The three lowest ¹D levels of C⁴⁺, with all forces screened at κ = 0.02

Two electrons move in continuous space around a fixed nucleus of charge 6. In atomic units,
H = p₁²/2 + p₂²/2 − 6exp(−0.02r₁)/r₁ − 6exp(−0.02r₂)/r₂ + exp(−0.02r₁₂)/r₁₂.
The ¹D sector has L = 2, even parity and symmetry in the positions of 1 and 2. Its continuum starts at E∞, the screened 1s energy of C⁵⁺. Enclose its lowest levels E₁ ≤ E₂ ≤ E₃, relative to the binding energies Bₖ = E∞ − Eₖ, taking the bound on E₄ from a homotopy.

Bounds and the final ranges are rounded outwards (lower ends down, upper ends up), but Ritz values along the path to the nearest. Gaps, shortfalls and margins come from the printed numbers, unless stated otherwise.

The start. Dropping exp(−0.02r₁₂)/r₁₂ leaves H(0), two electrons in −6exp(−0.02r)/r. Counting nodes in interval arithmetic gives −17.880299337 ≤ E∞ ≤ −17.880299336. Every other orbital lies above −4.4, and twice that exceeds E∞, so below E∞ one electron stays in 1s. Screening raises a level by between 0 and 0.12:
orbital | Coulomb | screened ≥ | Coulomb + 0.12
3d | −2.0000 | −1.8821 | −1.8800
4d | −1.1250 | −1.0092 | −1.0050
5d | −0.7200 | −0.6067 | −0.6000
6d | −0.5000 | −0.3897 | −0.3800
7d | −0.3673 | −0.2604 | −0.2473
8d | −0.2813 | −0.1781 | −0.1613
9d | −0.2222 | −0.1232 | −0.1022
10d | −0.1800 | −0.0853 | −0.0600
11d | −0.1488 | −0.0587 | −0.0288
Adding E∞, the lowest ¹D levels of H(0) are at least −19.7624 (1s3d), −18.8895 (1s4d), −18.4870 (1s5d), −18.2700 (1s6d), −18.1407 (1s7d), −18.0584 (1s8d), −18.0035 (1s9d), −17.9656 (1s10d) and −17.9390 (1s11d).

The homotopy. H(t) = H(0) + t exp(−0.02r₁₂)/r₁₂ increases with t, so a lower bound on a level holds for all later t. Each step picks a t at which level j is still under the known bound ρ on level j + 1, and bounds level j by Temple's inequality, Eⱼ ≥ ⟨H⟩ − σ²/(ρ − ⟨H⟩), for a function of 165 terms with variance σ². It starts from H(0)'s level 7, and rounds each bound down:
t | known | ⟨H(t)⟩ | σ² | new
0.77 | E₇ ≥ −18.0035 | −18.00597 | 7.11e-6 | E₆ ≥ −18.0089
1 | E₆ ≥ −18.0089 | −18.048243 | 1.41e-5 | E₅ ≥ −18.0487
1 | E₅ ≥ −18.0487 | −18.12846 | 7.00e-4 | E₄ ≥ −18.1373
So the index falls from 7 to 4, and that level's Ritz value at t = 1 is −18.1370.

The lowest Ritz values along the path, in the homotopy's space of 165 terms:
t | E₁ | E₂ | E₃ | E₄ | E₅
0 | −19.7624 | −18.8894 | −18.4869 | −18.2699 | −18.1407
0.25 | −19.6040 | −18.8025 | −18.4331 | −18.2341 | −18.1156
0.5 | −19.4528 | −18.7196 | −18.3819 | −18.2000 | −18.0919
0.75 | −19.3086 | −18.6407 | −18.3331 | −18.1676 | −18.0694
1 | −19.1714 | −18.5657 | −18.2869 | −18.1370 | −18.0483

Temple and Lehmann. Take the bound on E₄ as ρ = −18.1373. No level lies between E₃ and ρ, so (H − E₃)(H + 18.1373) ≥ 0. Any ψ with ⟨H⟩ < −18.1373 and variance σ² then gives E₃ ≥ ⟨H⟩ − σ²/(−18.1373 − ⟨H⟩). Temple's bound uses the third Rayleigh–Ritz function, and Lehmann's the function that maximizes the right-hand side, among
ψ = [w₂²P(Ω) + w₁w₂P(Ω − 2) + w₁²P(Ω − 4)] exp(−6r₁ − 0.77r₂) + [w₂²P(Ω − 2) + w₁w₂P(Ω − 3)] exp(−6r₁ − 6r₂) + (1 ↔ 2),
where wⱼ = xⱼ + iyⱼ, and each P(n) is any polynomial of degree n in r₁, r₂, r₁₂ (absent for n < 0). The table gives the Ritz upper bound, that function's variance, the two lower bounds, and the gap from Lehmann to Ritz.
Ω | terms | Ritz | σ² | Temple | Lehmann | gap/B₃ | seconds
1 | 4 | −0.65 | 109 | – | – | – | 0.08
2 | 12 | −18.242 | 0.0146 | −18.39 | −18.297 | 0.14 | 0.3
3 | 29 | −18.275 | 0.0207 | −18.43 | −18.289 | 0.034 | 0.8
4 | 59 | −18.2854 | 0.00731 | −18.335 | −18.2884 | 0.0074 | 2
5 | 107 | −18.28679 | 8.61e-4 | −18.2926 | −18.28739 | 0.0015 | 4
6 | 177 | −18.286890 | 6.25e-5 | −18.28731 | −18.286968 | 1.9e-4 | 8
Up to Ω = 1 the Ritz value exceeds −18.1373, so no lower bound is given. Interval arithmetic certifies −18.286968 ≤ E₃ ≤ −18.286890, and the upper bound gives the scale B₃ ≈ 0.4066.

A certificate of 10 terms:
ψ = (1 − 1.46r₂ − 0.0051r₁₂ + 0.537r₂² + 0.00241r₂r₁₂ − 0.0533r₂³ − 0.000251r₂²r₁₂) w₂² exp(−6r₁ − 0.77r₂) + (−0.0923 − 4.92r₂ + 0.349r₁₂) w₂² exp(−6r₁ − 6r₂) + (1 ↔ 2)
has ⟨H⟩ ≈ −18.19323 and σ² ≈ 0.005355. Subtracting 0.005355/0.05593 gives E₃ ≥ −18.2890, which is 0.0052 B₃ short of the upper bound. Refitting without each term in turn, with unrounded coefficients, multiplies the shortfall by 1.2, 1.6, 1.0, 2.4, 1.0, 4.1, 1.0, 1.0, 1.2, 1.0.

Where the slack in E₃ is. By quadrature, each range of the larger distance holds these shares of the Ritz function's probability and variance:
max(r₁, r₂) | probability at Ω = 5 | σ² at Ω = 2 | σ² at Ω = 5
below 0.08 | < 0.1% | < 0.1% | 1.1%
0.08 to 0.8 | 0.6% | 43.3% | 76.9%
0.8 to 7 | 42.2% | 48.9% | 19.4%
7 to 20 | 57.2% | 7.8% | 2.2%
above 20 | < 0.1% | < 0.1% | 0.4%

Level 2. The lower bound on E₃, rounded down, now serves as ρ = −18.287, with
ψ = [w₂²P(Ω) + w₁w₂P(Ω − 2) + w₁²P(Ω − 4)] exp(−6r₁ − 1.6r₂) + [w₂²P(Ω − 2) + w₁w₂P(Ω − 3)] exp(−6r₁ − 6r₂) + (1 ↔ 2).
Ω | terms | Ritz | σ² | Temple | Lehmann | gap/B₂ | seconds
1 | 4 | −18.43 | 0.192 | −19.8 | −19.18 | 1.1 | 0.08
2 | 12 | −18.554 | 0.0356 | −18.69 | −18.602 | 0.070 | 0.4
3 | 29 | −18.5649 | 0.00567 | −18.586 | −18.5711 | 0.0090 | 0.8
4 | 59 | −18.56564 | 4.37e-4 | −18.5673 | −18.56618 | 7.9e-4 | 2
5 | 107 | −18.565674 | 2.94e-5 | −18.56578 | −18.565717 | 6.3e-5 | 4
6 | 177 | −18.56567514 | 1.89e-6 | −18.5656820 | −18.5656782 | 4.5e-6 | 7
At Ω = 2, by the unrounded values, Lehmann gives up about 0.0041 in ⟨H⟩ to cut σ² from 0.0356 to 0.0135. So −18.5656782 ≤ E₂ ≤ −18.56567514, and the upper bound gives the scale B₂ ≈ 0.6854.

A certificate of 9 terms:
ψ = (1 − 0.15r₂ − 0.099r₁r₂ + 0.098r₁r₁₂ − 0.048r₂³ + 0.018r₁r₂² − 0.018r₁r₁₂²) w₂² exp(−6r₁ − 1.6r₂) + (−r₂ + 0.74r₁₂) w₂² exp(−6r₁ − 6r₂) + (1 ↔ 2)
has ⟨H⟩ ≈ −18.5634 and σ² ≈ 0.00372. Subtracting 0.00372/0.2764 gives E₂ ≥ −18.577, which is 0.017 B₂ short of the upper bound. Refitted without each term in turn, the shortfall grows by factors of 9.6, 1.5, 1.6, 1.6, 51, 1.4, 1.4, 1.2, 1.7.

What mattered for E₂. With the space at Ω = 5 restricted in one way at a time, the unrounded bounds lie this far from the unrounded Ritz value at Ω = 6, in units of B₂:
restriction | terms | Ritz above | Lehmann below
full space | 107 | 1.4e-6 | 6.0e-5
without exp(−6r₁ − 6r₂) | 80 | 1.8e-5 | 0.0024
no r₁₂ in P | 48 | 1.9e-4 | 0.014
even powers of r₁₂ in P | 68 | 2.8e-5 | 0.0076
P linear in r₁₂ | 78 | 5.8e-6 | 0.0016
P quadratic in r₁₂ | 95 | 1.7e-6 | 1.8e-4
only the factor w₂² | 76 | 3.2e-5 | 0.0021

Level 1. The lower bound on E₂, rounded down, now serves as ρ = −18.566, with
ψ = [w₂²P(Ω) + w₁w₂P(Ω − 2) + w₁²P(Ω − 4)] exp(−6r₁ − 2.8r₂) + [w₂²P(Ω − 2) + w₁w₂P(Ω − 3)] exp(−6r₁ − 6r₂) + (1 ↔ 2).
Ω | terms | Ritz | σ² | Temple | Lehmann | gap/B₁ | seconds
0 | 1 | −18.5 | 2.15 | – | – | – | 0.05
1 | 4 | −19.049 | 0.453 | −19.99 | −19.52 | 0.36 | 0.09
2 | 12 | −19.154 | 0.129 | −19.38 | −19.192 | 0.029 | 0.4
3 | 29 | −19.1697 | 0.0212 | −19.205 | −19.1730 | 0.0026 | 0.8
4 | 59 | −19.17129 | 0.00229 | −19.1751 | −19.17154 | 1.9e-4 | 2
5 | 107 | −19.171415 | 1.79e-4 | −19.17172 | −19.171432 | 1.3e-5 | 4
6 | 177 | −19.1714223 | 1.16e-5 | −19.171442 | −19.1714236 | 1.0e-6 | 8
Up to Ω = 0 the Ritz value exceeds −18.566, so no lower bound is given. At Ω = 2, by the unrounded values, Lehmann gives up about 0.016 in ⟨H⟩ to cut σ² from 0.129 to 0.0303. So −19.1714236 ≤ E₁ ≤ −19.1714223, and the upper bound gives the scale B₁ ≈ 1.291.

A certificate of 8 terms:
ψ = (r₂ − 0.42r₂² − 0.078r₁r₂ + 0.011r₂r₁₂ + 0.077r₁r₁₂ + 0.29r₂³) w₂² exp(−6r₁ − 2.8r₂) + (0.28 + 0.18r₁₂) w₂² exp(−6r₁ − 6r₂) + (1 ↔ 2)
has ⟨H⟩ ≈ −19.16304 and σ² ≈ 0.00955. Subtracting 0.00955/0.59704 gives E₁ ≥ −19.1791, which is 0.0059 B₁ short of the upper bound. Refitted without each term in turn, the shortfall grows by factors of 38, 4.3, 1.6, 1.2, 1.6, 12, 5.4, 1.5.

Uncertified moments of three trial functions for E₁, where a cusp is the mean logarithmic slope of ψ at contact:
function | Ritz, Ω = 2 | Lehmann, Ω = 2 | Ritz, Ω = 6
⟨r₁⟩ = ⟨r₂⟩ | 1.102 | 1.034 | 1.176
⟨r₁₂⟩ | 1.972 | 1.836 | 2.118
⟨1/r₁₂⟩ | 0.5823 | 0.6251 | 0.5545
cusp in r₁ (Kato's value: −6) | −5.996 | −5.998 | −6.000

What the starting level buys:
start at t = 0 | steps in t | E₄ ≥ | margin over E₃'s upper bound, in B₃
E₄ ≥ −18.27 | none | −18.27 | 0.042
E₅ ≥ −18.1407 | 0.93 | −18.1499 | 0.34
E₆ ≥ −18.0584 | 0.835, 1 | −18.1374 | 0.37
E₇ ≥ −18.0035 | 0.77, 1, 1 | −18.1373 | 0.37
E₈ ≥ −17.9656 | 0.715, 1, 1, 1 | −18.1373 | 0.37
E₉ ≥ −17.939 | 0.655, 1, 1, 1, 1 | −18.1373 | 0.37

What follows. One unit of energy is about 27.211 eV, and the approximate values come from the lower ends. The last 2 columns show how far each lower bound falls short of the best upper one, divided by that level's scale.
k | Bₖ | ≈ Bₖ in eV | H(0) | Lehmann
1 | 1.2911229 to 1.2911243 | 35.1 | 0.46 | 1.0e-6
2 | 0.68537580 to 0.68537887 | 18.6 | 0.47 | 4.5e-6
3 | 0.406590 to 0.406669 | 11.1 | 0.49 | 1.9e-4
The fourth ¹D level is bound by at most 0.26.